Completing the square for H₅⁴⁺ as a piece of the body-centred cubic lattice

Nuclei 1–5, each of charge 1, are fixed at (0,2,0), (1,1,1), (2,0,0), (2,2,0) and (2,2,2), in units of 2/√3. An electron in ℝ³, at distances r₁, …, r₅ from them, has H = −½Δ − 1/r₁ − … − 1/r₅ in atomic units. We bound its ground energy E from below by an inequality that holds point by point.

Bounds are rounded outwards (lower ones down, upper ones up). Gaps, and the percentages of them closed, come from the printed numbers.

For any real vector field F, ‖∇ψ + Fψ‖² ≥ 0 shows that E is at least the infimum of W = V + ½div F − ½|F|², V being H's potential. With unit vectors uᵢ pointing away from the nuclei, div uᵢ = 2/rᵢ. So F = u₁ + u₂ + u₃ + u₄ + u₅ cancels V exactly, but reaches |F| = 5 far away and proves only E ≥ −12.5.

The point group C₃v makes the sites within {1,3,5} equivalent. The distances are
site | to 1 | to 2 | to 3 | to 4 | to 5
1 | 0 | 2 | 3.27 | 2.31 | 3.27
2 | 2 | 0 | 2 | 2 | 2
4 | 2.31 | 2 | 2.31 | 0 | 2.31

Keep those cusps but let F = Σ fᵢuᵢ weaken with tᵢ = rᵢ/(rᵢ + 2). Then V + ½div F = Σ [(fᵢ − Zᵢ)/rᵢ + ½uᵢ·∇fᵢ], Zᵢ being the charges. Tuning the coefficients, and then searching among round ones nearby, gives
f₁ = 1 − 2.1t₁ − 2.6t₁² + 0.7t₁t₂ + 0.7t₁(t₃+t₅) + t₁t₄,
f₂ = 1 − 1.4t₂ − 1.2t₂² + 1.1t₂(t₁+t₃+t₅) + 1.2t₂t₄,
f₄ = 1 − t₄ − 1.4t₄² + 0.3t₄(t₁+t₃+t₅) + 1.5t₄t₂,
and the others by symmetry. Far away every t is 1, so Σ fᵢ = 3×(−0.6) + 2.9 + 1 = 2.1 and W = −2.205. At some nearer points, in floating point, with W from the two rounded columns before it:
point | all tᵢ | all fᵢ | V + ½div F | ½F² | W
centroid | 0.49 0.29 0.49 0.38 0.49 | −0.02 1.09 −0.02 0.75 −0.02 | −2.678 | 0.055 | −2.733
midway 1–2 | 0.33 0.33 0.56 0.49 0.56 | 0.51 1.13 −0.23 0.63 −0.23 | −2.239 | 0.192 | −2.431
midway 2–4 | 0.49 0.33 0.49 0.33 0.49 | −0.04 1.07 −0.04 0.82 −0.04 | −2.684 | 0.026 | −2.710
midway 1–4 | 0.37 0.45 0.56 0.37 0.56 | 0.42 1.06 −0.26 0.86 −0.26 | −2.253 | 0.292 | −2.545
midway 1–3 | 0.45 0.37 0.45 0.45 0.59 | 0.17 1.12 0.17 0.71 −0.34 | −2.251 | 0.491 | −2.742
At a nucleus W stays finite, but can depend on the direction of approach: −2.23 ± 0.31 at 1, −2.64 at 2 and −2.70 ± 0.01 at 4. The lowest value that a search finds is −2.747, at the distances 1.7, 1.3, 1.7, 1.4, 2.8 from the nuclei. Points prove nothing between them, so interval arithmetic covers space, up to symmetry, with about 60000 boxes, and proves W ≥ −2.75 in all of them and beyond. Hence E ≥ −2.75.

W is concave in the coefficients, so tuning them is a convex problem. The proved floors below come from unrounded coefficients, tuned with a penalty on their size and a margin far away to spare boxes; the last column is the optimum without those, on sample points and uncertified. If ten million boxes give no proof, the penalty is raised, and the table counts only the last try. Gaps are measured from the top of −2.6268 ≤ E ≤ −2.6251, which 16 Sturmian shells give in 2.9 s.
terms in fᵢ | coefficients | E ≥ | gap/(−E) | boxes | time | optimum
tᵢ | 3 | −4.01 | 53% | 2000 | 0.4 s | −3.97
up to tᵢ² | 6 | −3.77 | 44% | 70000 | 0.4 s | −3.74
up to tᵢ⁴ | 12 | −2.96 | 13% | 20000 | 0.4 s | −2.94
up to tᵢ², tᵢtⱼ | 13 | −2.696 | 2.7% | 700000 | 3.1 s | −2.694
up to tᵢ³, tᵢtⱼ | 16 | −2.678 | 2.0% | 800000 | 3.0 s | −2.676
up to tᵢ⁴, tᵢtⱼ, tᵢ²tⱼ, tᵢtⱼ² | 33 | −2.643 | 0.68% | 8000000 | 25 s | −2.637

From the optimum −3.74, two more powers of tᵢ close 72% of the gap, and the products tᵢtⱼ instead close 94%. Leaving out one product and its symmetric partners lowers the optimum −2.694 to −2.753 for t₁t₂ (2 apart), −2.733 for t₁t₄ (2.31 apart) and −2.727 for t₁t₃ (3.27 apart), but widens the fourth row's optimal gap by under a fifth for t₂t₄ (2 apart).